Weighted Anderson clusters for the spin-(1, ½, ½, ½) Heisenberg chain of linear tetramers

Each cell n ∈ ℤ has spins aₙ, bₙ, cₙ and dₙ of lengths 1, ½, ½ and ½ (ħ = 1), and

H = Σₙ [−aₙ·bₙ − cₙ·dₙ + 0.75 bₙ·cₙ + 2 dₙ·aₙ₊₁].

Bound the ground-state energy per cell, e, by sharing each coupling among its copies in a finite cluster, equally and then optimally.

Gaps and percentage ranges come from the printed, rounded bounds, and the ranges are rounded outwards (lower ends down, upper ends up).

If the translates of K add up to H, then e is at least K's lowest level. All bounds are verified and rounded outwards. On the consecutive sites a₁, b₁, c₁, d₁, a₂ (written a₁…a₂), equal shares give

K = −a₁·b₁ − c₁·d₁ + (3/4) b₁·c₁ + 2 d₁·a₂.

The sectors of K begin at −2.863 for total spin ½ (6 multiplets), −2.987 for 3/2 (7), −2.301 for 5/2 (4) and 0.4375 for 7/2 (1). So e ≥ −2.987.

On d₁…b₃, equal shares give

K = −(1/2) (a₂·b₂ + a₃·b₃) − c₂·d₂ + (3/4) b₂·c₂ + d₁·a₂ + d₂·a₃.

The sectors of K begin at −2.887 for total spin ½ (19 multiplets), −2.950 for 3/2 (24), −2.254 for 5/2 (16), −1.012 for 7/2 (6) and 0.4375 for 9/2 (1). So e ≥ −2.950.

The lowest multiplet has ⟨a₂·b₂⟩ = 0.33 and ⟨a₃·b₃⟩ = 0.43; ⟨d₁·a₂⟩ = −0.989 and ⟨d₂·a₃⟩ = −0.954. To first order, moving part of a positive coupling to a copy with a higher mean, or of a negative coupling to a copy with a lower mean, raises the level. Optimizing and rounding gives

K = −0.75 a₂·b₂ − 0.25 a₃·b₃ − c₂·d₂ + 0.75 b₂·c₂ + 0.75 d₁·a₂ + 1.25 d₂·a₃.

The sectors of K begin at −2.864 for total spin ½, −2.933 for 3/2, −2.255 for 5/2, −1.176 for 7/2 and 0.4375 for 9/2. So e ≥ −2.933.

Matrix-product states of bond dimension χ give e ≤ −2.842 (χ = 2), −2.903 (χ = 4) and −2.9037 (χ = 8 to 48). For 12 of the 28 clusters tried, picked by their results, the table has the lower bound with equal shares, that level's total spin, and the bound with optimized shares. A gap is the distance to −2.9037 as a fraction of |e| ≈ 2.9037.

cluster | spins | states | equal shares | total spin | gap | optimized | gap | time
a₁…a₂ | 5 | 72 | −2.987 | 3/2 | 2.9% | −2.987 | 2.9% | 0.01 s
d₁…a₃ | 6 | 144 | −2.940 | 1 | 1.3% | −2.940 | 1.3% | 0.02 s
b₁…d₂ | 7 | 192 | −3.013 | 0 | 3.8% | −2.956 | 1.8% | 0.04 s
a₁…c₂ | 7 | 288 | −2.968 | 3/2 | 2.2% | −2.938 | 1.2% | 0.06 s
c₁…a₃ | 7 | 288 | −2.983 | ½ | 2.7% | −2.940 | 1.3% | 0.06 s
d₁…b₃ | 7 | 288 | −2.950 | 3/2 | 1.6% | −2.933 | 1.0% | 0.05 s
d₁…c₃ | 8 | 576 | −2.944 | 1 | 1.4% | −2.925 | 0.73% | 0.09 s
d₁…d₃ | 9 | 1152 | −2.966 | ½ | 2.1% | −2.925 | 0.73% | 0.1 s
b₁…c₃ | 10 | 2304 | −2.939 | 1 | 1.2% | −2.921 | 0.60% | 0.3 s
d₁…a₄ | 10 | 3456 | −2.925 | 3/2 | 0.73% | −2.919 | 0.53% | 0.2 s
d₁…b₄ | 11 | 6912 | −2.931 | 2 | 0.94% | −2.917 | 0.46% | 0.7 s
d₁…c₄ | 12 | 13824 | −2.927 | 3/2 | 0.80% | −2.9138 | 0.35% | 1 s

So −2.9138 ≤ e ≤ −2.9037. The lower bound comes from the row d₁…c₄, whose shares are listed below. The cluster b₁…d₂, which cuts a₁·b₁ on the left and d₂·a₃ on the right, leaves an optimized gap of 0.0523, which is 1.8 times the 0.0293 of d₁…b₃, which cuts c₁·d₁ on the left and b₃·c₃ on the right. On b₁…c₃ optimizing gains 0.018. With the rest kept equal, reweighting aₙ·bₙ and cₙ·dₙ alone recovers 8% of the unrounded gain; bₙ·cₙ alone, 60%; dₙ·aₙ₊₁ alone, 0.2% (separate gains need not add up).

On d₁…c₄, the rounded shares below, listed from left to right, prove e ≥ −2.9138. At the optimum, some state of the lowest level gives all copies of a term one mean. The means are uncertified.

term | copies' means at equal shares | new shares | common mean at the optimum | trial state
aₙ·bₙ | 0.38, 0.39, 0.37 | −0.29, −0.52, −0.19 | 0.383 | 0.381
cₙ·dₙ | 0.17, 0.18 | −0.52, −0.48 | 0.152 | 0.144
bₙ·cₙ | −0.54, −0.53, −0.63 | 0.31, 0.37, 0.07 | −0.574 | −0.574
dₙ·aₙ₊₁ | −0.99, −0.97, −0.97 | 0.3, 1.03, 0.67 | −0.974 | −0.974

The classical energy is −1.9375, so fluctuations deepen it by 49.8 to 50.4%. Linear spin-wave theory gives −2.7328, above [−2.9138, −2.9037].

With coupling J on dₙ·aₙ₊₁, the cluster d₁…b₃ has these rounded best shares. The upper bounds use χ ≤ 16.

J | equal-share bound | shares of aₙ·bₙ | dₙ·aₙ₊₁ | e ≥ | e ≤
0.5 | −1.530 | −0.8, −0.2 | 0.1, 0.4 | −1.502 | −1.480
1 | −1.991 | −0.75, −0.25 | 0.25, 0.75 | −1.969 | −1.941
3 | −3.928 | −0.75, −0.25 | 1.25, 1.75 | −3.913 | −3.884
4 | −4.915 | −0.75, −0.25 | 2, 2 | −4.901 | −4.872